Temple's inequality for a linear rotor in an axial field

(a) A linear rotor has H = L² + V with V = −(1/4) cos θ − (1/4) cos²θ, in units of its rotational constant. E₀ is its lowest energy. Enclose E₀ from the mean and variance of H in simple states, with a proved bound on the next level.
(b) As in (a), with V = −(1/2) cos θ − (1/4) cos²θ.
(c) As in (a), with V = −cos θ − (1/4) cos²θ.

Bounds are rounded outwards (lower ones down, upper ones up), and energy variances are rounded up. Gaps and percentages come from the rounded numbers as printed.

(a) The ground state has no node, so work among functions of θ alone. Here ∇²ψ = ψ″ + ψ′ cot θ, with weight sin θ. With c = cos θ ∈ [−1, 1], V = −c²/4 − c/4.

Let E₁ be the next level in this sector. Without V, level n is n(n + 1). Since
  V + 1/2 = −c²/4 − c/4 + 1/2 = (1 − c)(c/4 + 1/2) ≥ 0
min–max gives E₁ ≥ 2 − 1/2 = 3/2.

If E₁ ≥ ρ, then (H − E₀)(H − ρ) ≥ 0, so a state of mean energy η < ρ and variance σ² gives Temple's bounds η − σ²/(ρ − η) ≤ E₀ ≤ η. Take ρ = 3/2.

For ψ = 1 + c/6, Hψ = −c³/24 − 7c²/24 + c/12. Averaging over the normalized measure, ⟨cⁿ⁺²⟩/⟨cⁿ⟩ = (n + 1)/(n + 3) and odd moments vanish, so ⟨c²⟩ = 1/3, ⟨c⁴⟩ = 1/5 and ⟨c⁶⟩ = 1/7. Then
  ‖ψ‖² = ⟨c²/36 + c/3 + 1⟩ = 1/108 + 1 = 109/108
  (ψ, Hψ) = ⟨−c⁴/144 − 13c³/144 − 5c²/18 + c/12⟩ = −1/720 − 5/54 = −203/2160
  ‖Hψ‖² = ⟨c⁶/576 + 7c⁵/288 + 5c⁴/64 − 7c³/144 + c²/144⟩ = 1/4032 + 1/64 + 1/432 = 55/3024
so η = (−203/2160)/(109/108) = −203/2180 and σ² = (55/3024)/(109/108) − (203/2180)² < 0.00935. Thus E₀ ≥ −203/2180 − 0.00935/(3/2 + 203/2180) > −0.0990.

So −0.0990 ≤ E₀ ≤ −0.0931, a gap of 1.5% of the zero-point energy (0.405). Numerically (uncertified) E₀ ≈ −0.09524. On the same scale the lower bound misses it by 0.93%, and the upper by 0.53%. With the numerical E₁ ≈ 1.856 for ρ, this state would give about −0.09792 (uncertified).

(b) With c = cos θ ∈ [−1, 1], V = −c²/4 − c/2.

Without V, level n is n(n + 1). Since
  V + 3/4 = −c²/4 − c/2 + 3/4 = (1 − c)(c/4 + 3/4) ≥ 0
min–max gives E₁ ≥ 2 − 3/4 = 5/4.

Take ρ = 5/4.

For ψ = 1 + c/4, Hψ = −c³/16 − 3c²/8. Averaging over the normalized measure, ⟨cⁿ⁺²⟩/⟨cⁿ⟩ = (n + 1)/(n + 3) and odd moments vanish, so ⟨c²⟩ = 1/3, ⟨c⁴⟩ = 1/5 and ⟨c⁶⟩ = 1/7. Then
  ‖ψ‖² = ⟨c²/16 + c/2 + 1⟩ = 1/48 + 1 = 49/48
  (ψ, Hψ) = ⟨−c⁴/64 − 5c³/32 − 3c²/8⟩ = −1/320 − 1/8 = −41/320
  ‖Hψ‖² = ⟨c⁶/256 + 3c⁵/64 + 9c⁴/64⟩ = 1/1792 + 9/320 = 257/8960
so η = (−41/320)/(49/48) = −123/980 and σ² = (257/8960)/(49/48) − (123/980)² = 741/60025. Thus E₀ ≥ −123/980 − (741/60025)/(5/4 + 123/980) = −1269/9436 > −0.134485.

For ψ = 1 + 4c/15 + c²/15, Hψ = −c⁴/60 − c³/10 + c²/60 + c/30 − 2/15. With ⟨c⁸⟩ = 1/9 as well,
  ‖ψ‖² = ⟨c⁴/225 + 8c³/225 + 46c²/225 + 8c/15 + 1⟩ = 1/1125 + 46/675 + 1 = 3608/3375
  (ψ, Hψ) = ⟨−c⁶/900 − c⁵/90 − 19c⁴/450 − 7c³/75 + c²/60 − c/450 − 2/15⟩ = −1/6300 − 19/2250 + 1/180 − 2/15 = −358/2625
  ‖Hψ‖² = ⟨c⁸/3600 + c⁷/300 + 17c⁶/1800 − c⁵/225 − 7c⁴/3600 + c³/36 − c²/300 − 2c/225 + 4/225⟩ = 1/32400 + 17/12600 − 7/18000 − 1/900 + 4/225 = 2503/141750
so η = (−358/2625)/(3608/3375) = −1611/12628 and σ² = (2503/141750)/(3608/3375) − (1611/12628)² < 0.000243. Thus E₀ ≥ −1611/12628 − 0.000243/(5/4 + 1611/12628) > −0.127751.

So −0.127751 ≤ E₀ ≤ −0.127573, a gap of 0.029% of the zero-point energy (0.622). Numerically (uncertified) E₀ ≈ −0.1276017. On the same scale the lower bounds −0.134485 and −0.127751 miss it by 1.1% and 0.024%, and the upper bounds −0.125510 and −0.127573 by 0.34% and 0.0046%. With the numerical E₁ ≈ 1.877 for ρ, the last state would give about −0.1276949 (uncertified).

(c) With c = cos θ ∈ [−1, 1], V = −c²/4 − c.

Without V, level n is n(n + 1). Since
  V + 5/4 = −c²/4 − c + 5/4 = (1 − c)(c/4 + 5/4) ≥ 0
min–max gives E₁ ≥ 2 − 5/4 = 3/4.

Take ρ = 3/4.

For ψ = 1 + c/2, Hψ = −c³/8 − 3c²/4. Averaging over the normalized measure, ⟨cⁿ⁺²⟩/⟨cⁿ⟩ = (n + 1)/(n + 3) and odd moments vanish, so ⟨c²⟩ = 1/3, ⟨c⁴⟩ = 1/5 and ⟨c⁶⟩ = 1/7. Then
  ‖ψ‖² = ⟨c²/4 + c + 1⟩ = 1/12 + 1 = 13/12
  (ψ, Hψ) = ⟨−c⁴/16 − c³/2 − 3c²/4⟩ = −1/80 − 1/4 = −21/80
  ‖Hψ‖² = ⟨c⁶/64 + 3c⁵/16 + 9c⁴/16⟩ = 1/448 + 9/80 = 257/2240
so η = (−21/80)/(13/12) = −63/260 and σ² = (257/2240)/(13/12) − (63/260)² < 0.0472. Thus E₀ ≥ −63/260 − 0.0472/(3/4 + 63/260) > −0.28988.

For ψ = 1 + c/2 + c²/8, Hψ = −c⁴/32 − c³/4 − 1/4. With ⟨c⁸⟩ = 1/9 as well,
  ‖ψ‖² = ⟨c⁴/64 + c³/8 + c²/2 + c + 1⟩ = 1/320 + 1/6 + 1 = 1123/960
  (ψ, Hψ) = ⟨−c⁶/256 − 3c⁵/64 − 5c⁴/32 − c³/4 − c²/32 − c/8 − 1/4⟩ = −1/1792 − 1/32 − 1/96 − 1/4 = −1571/5376
  ‖Hψ‖² = ⟨c⁸/1024 + c⁷/64 + c⁶/16 + c⁴/64 + c³/8 + 1/16⟩ = 1/9216 + 1/112 + 1/320 + 1/16 = 24083/322560
so η = (−1571/5376)/(1123/960) = −7855/31444 and σ² = (24083/322560)/(1123/960) − (7855/31444)² < 0.00143. Thus E₀ ≥ −7855/31444 − 0.00143/(3/4 + 7855/31444) > −0.25124.

So −0.25124 ≤ E₀ ≤ −0.24980, a gap of 0.14% of the zero-point energy (1.00). Numerically (uncertified) E₀ ≈ −0.250000. On the same scale the lower bounds −0.28988 and −0.25124 miss it by 4.0% and 0.12%, and the upper bounds −0.24230 and −0.24980 by 0.77% and 0.020%. With the numerical E₁ ≈ 1.950 for ρ, the last state would give about −0.250459 (uncertified).